A strict-correlation bound on the ground state of three electrons hopping on 6 sites of a triangular lattice

A finite lattice model has three spin-polarized electrons, at most one per site. Along two unit vectors at 60°, the sites are A (2,0), B (1,1), C (1,2), D (0,3), E (1,3), F (0,4):

   A
  B
   C
  D E
   F

The Coulomb pair energy 120/r is rounded to w = 120, 69, 60, 45, 35 at squared distances r² = 1, 3, 4, 7, 12. An attraction −w to D (−170 on the site itself) gives the rounded site energies v = A −45, B −69, C −120, D −170, E −120, F −120. With n_i counting the particles on site i, the Hamiltonian is Ĥ = T + Σ v_i n_i + W, where W is the total repulsion and T hops with amplitude −t = −10 along the bonds AB, BC, CD, CE, DE, DF, EF. E₀ is its lowest eigenvalue.

Bounds are rounded outwards (lower ones down, upper ones up). Gaps come from the printed numbers.

The pair energies are
    B   C   D   E   F
A 120  69  45  45  35
B     120  69  60  45
C         120 120  69
D             120 120
E                 120

Upper bounds. Without hopping, the best configuration (list of occupied sites) is ADF, with repulsion 45 + 35 + 120 = 200 and site energy −335, so E₀ ≤ −135. A trial vector from diagonalizing 20 states gives E₀ ≤ −151.07, with ⟨n⟩ = A 0.72, B 0.27, C 0.10, D 0.90, E 0.17, F 0.85 (rounding makes them total 3.01). Gaps are relative to the 16.07 that hopping gains.

Lower bounds. For any potential u, Ĥ = (T + Σ (v_i + u_i) n_i) + (W − Σ u_i n_i). The first part describes free fermions, and is at least the sum of its lowest filled levels, which are rounded down here. The second is classical, and is at least its minimum over the 20 configurations.
1. Take u = 0. The filled levels sum to −176.98 − 127.76 − 120.97 = −425.71. The classical minimum is 173, at ACF. So E₀ ≥ −252.71 (gap 632%).
2. Take u = −v, which leaves bare hopping. The filled levels sum to −26.56 − 12.11 + 0.00 = −38.67. The classical minimum is 200 − 335 = −135, at ADF. So E₀ ≥ −173.67 (gap 141%).
3. Take the mean field of the trial occupations, Σ_{j≠i} w_ij ⟨n_j⟩, rounded and shifted: u = (0, 92, 152, 68, 154, 56). The filled levels sum to −106.34 − 62.11 − 46.47 = −214.92. The classical minimum is 300 − 398 = −98, at BCE. So E₀ ≥ −312.92 (gap 1007%).
4. Maximize over u, which is Kohn–Sham theory with the strictly correlated functional, and round: u = (0, 34, 84, 111, 83, 73). The filled levels sum to −74.30 − 52.73 − 43.88 = −170.91. The classical minimum is 173 − 157 = 16, at ACF (tied with ADE, ADF and BDF). So E₀ ≥ −154.91 (gap 24%).

Before u is rounded, mixtures of the free ground states and of the classical minima share one density, A 0.66, B 0.34, C 0.31, D 0.69, E 0.17, F 0.83 (uncertified). The determinant of the filled levels is itself a trial state, with energy at most −142.2. The gap of 3.84 has two sources: the trial vector lies 2.28 above step 4's sum of levels and 1.56 above its classical minimum. Eight of the vector's likeliest configurations are
configuration | repulsion W | Σu | W − Σu above its minimum | probability
ADF | 45 + 35 + 120 = 200 | 184 | 0 | 0.527
BDF | 69 + 45 + 120 = 234 | 218 | 0 | 0.212
ADE | 45 + 45 + 120 = 210 | 194 | 0 | 0.111
ACF | 69 + 35 + 69 = 173 | 157 | 0 | 0.069
BDE | 69 + 60 + 120 = 249 | 228 | 5 | 0.036
AEF | 45 + 35 + 120 = 200 | 156 | 28 | 0.012
BCF | 120 + 45 + 69 = 234 | 191 | 27 | 0.012
CDF | 120 + 69 + 120 = 309 | 268 | 25 | 0.010

Changing the hopping, with u optimized anew and each gap relative to that hopping's gain:
t | E₀ ≥, with u = 0 | E₀ ≥, best u | E₀ ≤ | gap
2 | −239.9 | −136.068 | −135.996 | 7.2%
8 | −249.4 | −148.73 | −146.40 | 20%
10 | −252.8 | −154.91 | −151.07 | 24%
20 | −271.3 | −189.55 | −178.64 | 25%
80 | −446.7 | −413.03 | −393.43 | 7.6%
200 | −904.9 | −871.47 | −852.30 | 2.7%